Bounds on ground-state correlations in the site-dependent Hubbard model on the chain at n = 1

Spin-½ electrons move on an infinite one-dimensional lattice with sites A and B in each cell. Each cell's bonds, with the far end's cell offset in brackets, are A–B, B–A(1). Each site has two bonds.

  H = −Σ_bonds t T_ij + Σ_sites (U/2) q_i²,

with T_ij = Σ_σ (c†_iσ c_jσ + h.c.) and q_i = n_i − 1. Here t = 1; U = 12 on A; U = 0 on B. There is n = 1 electron per site, and e is the ground-state energy per site. What can be proved about ⟨q(A0)²⟩ and ⟨S(A0)·S(B0)⟩, with S_i the spin at i, and about other local means, in any ground state averaged over the translations and point symmetries of H? Sites are named by position, so B1 is site B of cell 1.

Bounds and proved ranges are rounded outwards (lower ends down, upper ends up). Percentages and ratios come from the printed numbers.

Averaging also over spin rotations and the particle–hole symmetry changes none of the means bounded here. The state's expectation values (moments) have the given density, and obey four more kinds of constraint. Minimizing and maximizing a mean over all symmetric moments that do so is a semidefinite program, whose dual certifies the range.

Positivity: ⟨O†O⟩ ≥ 0 for every O on one bond, and for all linear combinations of the following. Operators are taken from windows: those of radius 0 to 6, counted in bonds, around the site B0 hold 1, 3, 5, 7, 9, 11 and 13 sites. The largest supplies c_i; b_i. That of radius 4 supplies S_i; {n_i, n_i²}; c_i c_i; c†_i c_j; c_i c_j; q_i c_j; S_i c_j; c†_i c_j c_j; S_i S_j; c†_i c_j c_k. Here a pair i, j is a bond; a triple i, j, k is any three connected sites; b_iσ = (2n_i,−σ − 1)c_iσ. Adjoints and all spin components are included. Positivity is also imposed for all O on the sites A0 B0 A1 and B0 A1 B1. These involve 805 moments and give e ≥ −0.5018.

Energy: a ground state lies below every trial state. Uncorrelated sites, filled at random so as to minimize just the on-site terms, have energy 0. A Hartree–Fock state (local spins up to 0.45, hardly any net spin) gives e ≤ −0.3240. Matrix-product states of bond dimension 16, 40 and 100 give e ≤ −0.4805, −0.4839 and −0.4845. So the moments' energy is held below −0.4845.

Stationarity: ⟨[H, O]⟩ = 0 for every number-conserving O. A search among O of low degree gave 15 independent equations with no new moments, raising the bound to −0.5007. Examples follow. We write P_ij = c†_i↑ c†_i↓ c_j↓ c_j↑ + h.c., X_ij = Σ_σ (c†_iσ c_jσ + h.c.)(n_i,−σ − ½), Y_ij = Σ_σ (c†_iσ c_jσ + h.c.)(n_i,−σ − n_j,−σ)², S_ij = ½ c†_i σ c_j + h.c. (σ being the Pauli matrices) and R_kij = c†_k↑ c†_k↓ (c_i↓ c_j↑ + c_j↓ c_i↑) + h.c.
O = Σ_σ (n_i,−σ − ½) c†_iσ c_jσ − h.c., with i = A1, j = B1, gives after merging equivalent terms
  −1 + 2⟨q(A1)²⟩ + 3⟨T(A1,B1)⟩ − ⟨q(A1) q(B1)⟩ + 4⟨S(A1)·S(B1)⟩ + 2⟨P(A1,B1)⟩ + ⟨X(A1,A2)⟩ − 0.5⟨q(A1) T(B0,B1)⟩ + 2⟨S(A1)·S(B0,B1)⟩ + ⟨R(A1,B0,B1)⟩ = 0.
From the best trial state's unrounded means these terms are about −1.00, 0.24, 2.51, 0.06, −1.11, 0.11, 0.03, 0.05, −1.00 and 0.11, which cancel to two decimals. Without stationarity, the moments found at the lowest and highest ⟨q(A0)²⟩ make it −0.75 and 0.68.
O = Σ_σ (n_i,−σ − ½) c†_iσ c_jσ − h.c., with i = B1, j = A1, gives after merging equivalent terms
  −1 + 2⟨q(B1)²⟩ − 3⟨T(A1,B1)⟩ − ⟨q(A1) q(B1)⟩ + 4⟨S(A1)·S(B1)⟩ + 2⟨P(A1,B1)⟩ + 6⟨Y(A1,B1)⟩ + ⟨X(B0,B1)⟩ − 0.5⟨q(B1) T(A1,A2)⟩ + 2⟨S(B1)·S(A1,A2)⟩ + ⟨R(B1,A1,A2)⟩ = 0.
From the best trial state's unrounded means these terms are about −1.000, 0.707, −2.515, 0.055, −1.110, 0.110, 3.760, −0.061, 0.086, −0.205 and 0.172, with sum −0.001. Without stationarity, the moments found at the lowest and highest ⟨q(A0)²⟩ make it −0.38 and 0.35.

Stability: the state is a ground state of H − μN for some chemical potential μ, so ⟨O†[H − μN, O]⟩ ≥ 0. This is imposed for linear combinations of one-site operators from the window of radius 4. Particle–hole symmetry allows μ = 0, so they may add or remove particles. For Hermitian O it is the sum rule ⟨[O, [H, O]]⟩ ≥ 0:
  O = q(A0) gives 2⟨T(A0,B0)⟩ ≥ 0.

The table has the proved ranges as constraints are added, and then as some are weakened again.
constraints | ⟨q(A0)²⟩ | ⟨S(A0)·S(B0)⟩ | seconds
single bonds and energy | 0.0185 to 0.5052 | −0.737 to −0.150 | <0.1
positivity and energy | 0.0809 to 0.1632 | −0.367 to −0.209 | 3
+ stationarity | 0.1157 to 0.1278 | −0.358 to −0.220 | 4
+ stability | 0.1157 to 0.1234 | −0.358 to −0.220 | 4
all four, with the mean-field ceiling −0.3240 | 0.0785 to 0.1234 | −0.399 to −0.051 | 4
no energy ceiling | 0.0754 to 0.1234 | −0.399 to −0.051 | 4
no energy ceiling and no stability | 0.0000 to 1.0000 | −0.404 to 0.250 | 3
For ⟨q(A0)²⟩, stationarity narrows the range by 85%, and stability then narrows it by 36%. With no ceiling it is 6.2 times as wide, and there stability cuts 95% of the range. For ⟨S(A0)·S(B0)⟩, stationarity narrows the range by 13%. With no ceiling it is 2.5 times as wide, and there stability cuts 47% of the range.

With all constraints, the proved ranges are these, beside uncertified values.
mean | bonds apart | proved range | best trial state | mean field
⟨q(A0)²⟩ | 0 | 0.1157 to 0.1234 | 0.1179 | 0.1018
⟨q(B0)²⟩ | 0 | 0.198 to 0.501 | 0.354 | 0.133
⟨T(A0,B0)⟩ | 1 | 0.831 to 0.867 | 0.838 | 0.629
⟨T(A0,B1)⟩ | 3 | −0.282 to −0.148 | −0.212 | −0.034
⟨S(A0)·S(B0)⟩ | 1 | −0.358 to −0.220 | −0.277 | −0.228
⟨S(A0)·S(A1)⟩ | 2 | −0.083 to 0.150 | 0.036 | 0.199
⟨S(B0)·S(B1)⟩ | 2 | −0.090 to 0.176 | 0.067 | 0.184
⟨S(A0)·S(B1)⟩ | 3 | −0.274 to 0.229 | −0.050 | −0.191
⟨q(A0) q(B0)⟩ | 1 | −0.064 to −0.048 | −0.055 | −0.050
⟨q(A0) q(A1)⟩ | 2 | −0.010 to 0.008 | −0.001 | −0.001
⟨q(B0) q(B1)⟩ | 2 | −0.286 to 0.060 | −0.069 | −0.0001
⟨q(A0) q(B1)⟩ | 3 | −0.033 to 0.033 | −0.002 | −0.0001
⟨P(A0,B0)⟩ | 1 | 0.049 to 0.062 | 0.055 | 0.050
⟨P(B0,B1)⟩ | 2 | −0.268 to 0.065 | −0.069 | −0.0001
⟨P(A0,A1)⟩ | 2 | −0.011 to 0.008 | −0.001 | −0.001
⟨P(A0,B1)⟩ | 3 | −0.033 to 0.033 | 0.002 | 0.0001

The sign of the spin correlation is antiferromagnetic for ⟨S(A0)·S(B0)⟩, and left open for ⟨S(A0)·S(A1)⟩, ⟨S(B0)·S(B1)⟩ and ⟨S(A0)·S(B1)⟩. The ranges prove, for instance, ⟨q(B0)²⟩ > ⟨q(A0)²⟩. They exclude the mean-field value of ⟨q(A0)²⟩, ⟨q(B0)²⟩, ⟨T(A0,B0)⟩, ⟨T(A0,B1)⟩, ⟨S(A0)·S(A1)⟩ and ⟨S(B0)·S(B1)⟩. The energy itself is known to 3.3% of the 0.4845 gained over the uncorrelated sites: −0.5007 ≤ e ≤ −0.4845.